Weighted cluster bounds for the Kondo lattice model on the zigzag ladder at n = 7/5

Spin-½ electrons move on an infinite one-dimensional lattice. Each site i also has a localized spin ½, labelled i′. The bonds are of two types:
  α (first neighbours): j–(j+1), with t = 1
  β (second neighbours): j–(j+2), with t = 0.8
Each site has four bonds.

  H = −Σ_bonds t T_ij + Σ_sites J_K S_i·S_i′,

with T_ij = Σ_σ (c†_iσ c_jσ + h.c.), n_i = n_i↑ + n_i↓ and S_i the spin at i. Here J_K = 6. There are n = 7/5 electrons per site, and e is the ground-state energy per site. How well do clusters of 2 to 5 sites, and stars, bound e from below?

Bounds are rounded outwards (lower ones down, upper ones up), and levels are rounded down unless marked “about”. Unless stated otherwise, gaps and percentages come from the printed numbers.

Single bonds. Sharing each site's terms equally among its bonds writes H − μ Σ n_i, with μ = 3.5, as a sum of two-site operators h.
  α, 1 per cell: h = −T_12 + 1.5(S_1·S_1′ + S_2·S_2′) − 0.875(n_1 + n_2). With N = 0 to 4 electrons the lowest levels are 0, −1.25 − 0.25√37 ≥ −2.7707, −4.5211, −3 − 0.25√37 ≥ −4.5207 and −3.5.
  β, 1 per cell: h = −0.8 T_12 + 1.5(S_1·S_1′ + S_2·S_2′) − 0.875(n_1 + n_2). The levels are 0, −1.25 − 0.05√721 ≥ −2.5926, −4.3212, −3 − 0.05√721 ≥ −4.3426 and −3.5.
A cell has ⟨Σ n_i⟩ = 1.4, so e ≥ −4.5211 − 4.3426 + 3.5 × 1.4 = −3.9637.

Stars. Give each site its own terms, with μ = 4, and half of each of its bonds. Its neighbours then enter through a single orbital 2, with hopping ½√(Σt²).
  Σt² = 2 × 1² + 2 × 0.8², so h = −√0.82 T_12 + 6 S_1·S_1′ − 4 n_1, with lowest levels 0, −8.5954, −9.0466, −8.25 − 0.05√353 ≥ −9.1895 and −8 for N = 0 to 4.
So e ≥ −9.1895 + 4 × 1.4 = −3.5895.

Upper bounds come from trial states. Uncorrelated sites, filled at random so as to minimize just the on-site terms, have energy −2.7. A Fermi sea among frozen local spins (a net spin of 0.20 per site) gives e ≤ −1.6581. Matrix-product states of bond dimension 16, 40 and 100 give e ≤ −3.2094, −3.2233 and −3.2270. A gap is the distance from a lower bound to −3.2270, relative to the energy −2.7 + 3.2270 = 0.5270 gained over the uncorrelated sites.

Anderson's clusters. Averaging a ground state over the lattice's symmetries keeps its energy and gives equivalent terms equal means. So if a cluster operator h has the same total coefficient, for each type of term, as one cell of H − μ Σ n_i, then e − 1.4μ = ⟨h⟩, which is at least the lowest level λ of h over all sectors of particle number and Sᶻ. Each bound has its own best μ, and a cluster's means refer to a mixture of the lowest states of h with the right density. The table gives the lower bound on e when each total is shared equally, and when the shares are optimized.
row | sites | shape | bonds | largest sector | equal weights | optimized | gap | seconds
(a) | 0 1 2 | triangle | 2α 1β | 56 | −3.5153 | −3.5096 | 54% | <0.1
(b) | 0 1 2 3 | two triangles | 3α 2β | 346 | −3.3745 | −3.3714 | 27% | 0.2
(c) | 0 1 2 3 4 | three triangles | 4α 3β | 2252 | −3.3448 | −3.3185 | 17% | 2

Number the sites as listed, from 1. Row (a) has bonds α 12 23, β 13. Its optimized weights, at μ = 5.12, round to
  h = −(T_12 + T_23)/2 − 0.8 T_13 + 4.53(S_1·S_1′ + S_3·S_3′)/2 + 1.47 S_2·S_2′ − 3.8(n_1 + n_3)/2 − 1.32 n_2.
With 0, 1, 2, … electrons the lowest levels are about 0.00, −4.32, −7.65, −10.01, −10.678, −10.678, −10.24. The proved minimum gives e ≥ −10.6777 + 5.12 × 1.4 = −3.5097. A separate certificate, not shown, has less rounded coefficients, and its own minimum over all particle numbers gives −3.5096.

Row (b) has bonds α 12 23 34, β 13 24. Its optimized weights, at μ = 4.5, round to
  h = −0.62(T_12 + T_34)/2 − 0.38 T_23 − 0.8(T_13 + T_24)/2 + 3.1(S_1·S_1′ + S_4·S_4′)/2 + 2.9(S_2·S_2′ + S_3·S_3′)/2 − 2.3(n_1 + n_4)/2 − 2.2(n_2 + n_3)/2.
The levels are about 0.00, −2.89, −5.27, −7.35, −9.30, −9.670, −9.672, −9.43, −9.00. The proved minimum gives e ≥ −9.6721 + 4.5 × 1.4 = −3.3721. A separate certificate with less rounded coefficients gives −3.3714.

Row (c) has bonds α 12 23 34 45, β 13 24 35. In its certificate, at μ = 4.52, h is the sum over rows of the coefficient times the average of the operators.
operators | equal share | mean at equal shares (uncertified) | optimized coefficient, rounded
T_ij on α bonds, total −1:
  T_12, T_45 | 1/2 | 0.52 | −0.32
  T_23, T_34 | 1/2 | 0.29 | −0.68
T_ij on β bonds, total −0.8:
  T_13, T_35 | 2/3 | 0.42 | −0.53
  T_24 | 1/3 | 0.40 | −0.27
S_i·S_i′, total 6:
  S_1·S_1′, S_5·S_5′ | 2/5 | −0.42 | 2.25
  S_2·S_2′, S_4·S_4′ | 2/5 | −0.43 | 2.8
  S_3·S_3′ | 1/5 | −0.47 | 0.95
n_i, total −4.52:
  n_1, n_5 | 2/5 | 1.41 | −1.67
  n_2, n_4 | 2/5 | 1.41 | −2.12
  n_3 | 1/5 | 1.36 | −0.73
The levels are about 0.00, −2.48, −4.54, −6.30, −7.98, −9.31, −9.638, −9.647, −9.59, −9.41, −9.04. The proved minimum gives e ≥ −9.6466 + 4.52 × 1.4 = −3.3186. A separate certificate with less rounded coefficients gives −3.3185. Equal weights let ⟨T_12⟩ exceed ⟨T_23⟩ by 0.23, and the optimum brings both to about 0.38.

Reweighting (c) gains 0.0263, or 22% of its gap at equal weights. By the unrounded bounds of separate runs, reweighting only T_ij gives 90% of that gain, only S_i·S_i′ gives 6% and only n_i gives 3%. Reweighting all but T_ij gives 28%, all but S_i·S_i′ gives 90% and all but n_i gives 92%.

The gap 0.0915 of (c) splits among the terms of H by the difference of their uncertified means:
term | coefficient per site | mean in the bound | in the best trial state | part of the gap
T_ij on α bonds | −1 | 0.3806 | 0.3641 | 0.017
T_ij on β bonds | −0.8 | 0.3880 | 0.2767 | 0.089
S_i·S_i′ | 6 | −0.4379 | −0.4403 | −0.014

Result: −3.3185 ≤ e ≤ −3.2270, a gap of 17%. The lower bound comes from the separate certificate for row (c).